A Delsarte–Yudin test of the tensor product of simplices with 3, 3 and 5 vertices as a ground state of 1/r² on S¹⁵

N = 45 classical particles lie on the unit sphere in ℝ¹⁶, and r is the chord between two. The energy E sums 1/r² over all 990 pairs, and E₀ is its minimum. The candidate is the tensor products of unit vectors to the vertices of regular simplices of 3, 3 and 5 points.

Bounds are rounded outwards (lower ones down, upper ones up). Unlike other decimals, differences from a bound (also as percentages) use its printed value.

Inner products multiply. Changing a factor contributes −1/2, −1/2 and −1/4 respectively, in 2, 2 and 4 ways.

With t = x·y = 1 − r²/2, a pair has f(t) = 1/(2 − 2t). The zonal polynomials of S¹⁵ are P₁ = t, P₂ = (16t² − 1)/15, P₃ = (6t³ − t)/5, P₄ = (120t⁴ − 36t² + 1)/85, … Decimals are calculated from unrounded values, and then rounded.
t | partners n | f | P₂ | P₃ | P₄
−1/2 | 4 | 1/3 | 1/5 | −1/20 | −1/170
−1/4 | 4 | 2/5 | 0 | 1/32 | −5/544
−1/16 | 16 | 8/17 | −1/16 | 25/2048 | 83/8192
1/8 | 16 | 4/7 | −1/20 | −29/1280 | 239/43520
1/4 | 4 | 2/3 | 0 | −1/32 | −5/544
So E/N = ½ Σ n f = 6626/595. The candidate's structure factors S_k = 1 + Σ n P_k are S₁ = 0, S₂ = 0, S₃ = 81/128, S₄ = 10035/8704, so it's a 2-design. Any configuration's S_k are sums of squares, and for h = Σ c_k P_k,
2E/N = 45c₀ − h(1) + Σ n (f − h) + Σ_(k≥1) c_k S_k.
A bound needs h ≤ f and c₁, c₂, … ≥ 0.

In an ideal 3-design, the 44 partners would have Σt = −1, Σt² = 29/16, Σt³ = −1. Gauss quadrature puts them at the roots of 448t² + 240t − 13, that is at −0.5853, 0.0496, with weights 5.01, 38.99. Let h touch f nearby. The divided differences of f at −3/5, −3/5, 0, 0 are
order 0: 5/16, 5/16, 1/2, 1/2
order 1: 25/128, 5/16, 1/2
order 2: 25/128, 5/16
order 3: 25/128
Newton's products expand as
t + 3/5 = 3/5 + P₁
(t + 3/5)² = 169/400 + (6/5) P₁ + (15/16) P₂
(t + 3/5)²t = 3/40 + (79/150) P₁ + (9/8) P₂ + (5/6) P₃
So h = 1079/2048 + (409/768) P₁ + (825/2048) P₂ + (125/768) P₃. The slack f − h = (25/128)(t + 3/5)²t²/(1 − t) is nonnegative on [−1, 1). Hence E₀/N ≥ (45c₀ − h(1))/2 = (45 × 1079/2048 − 13/8)/2, and
11.0417 ≤ E₀/N ≤ 11.1362.

These bounds differ by 0.0945, which is 13% of the 0.710 saved over random positions. Of the slack, 0.7% comes from t = −1/2, 2.5% from t = −1/4, 1.8% from t = −1/16, 15.5% from t = 1/8, 24.9% from t = 1/4 and 54.6% from S₃. The candidate is not a ground state: numerical descent reaches a verified E/N ≤ 11.0756, which is below the candidate's E/N by 0.0605, or 64% of the gap. So 11.0417 ≤ E₀/N ≤ 11.0756.

Lower degrees give 10.75 (degree 1, contacts at −0.023) and 10.97 (degree 2, contacts at −1, 0.019).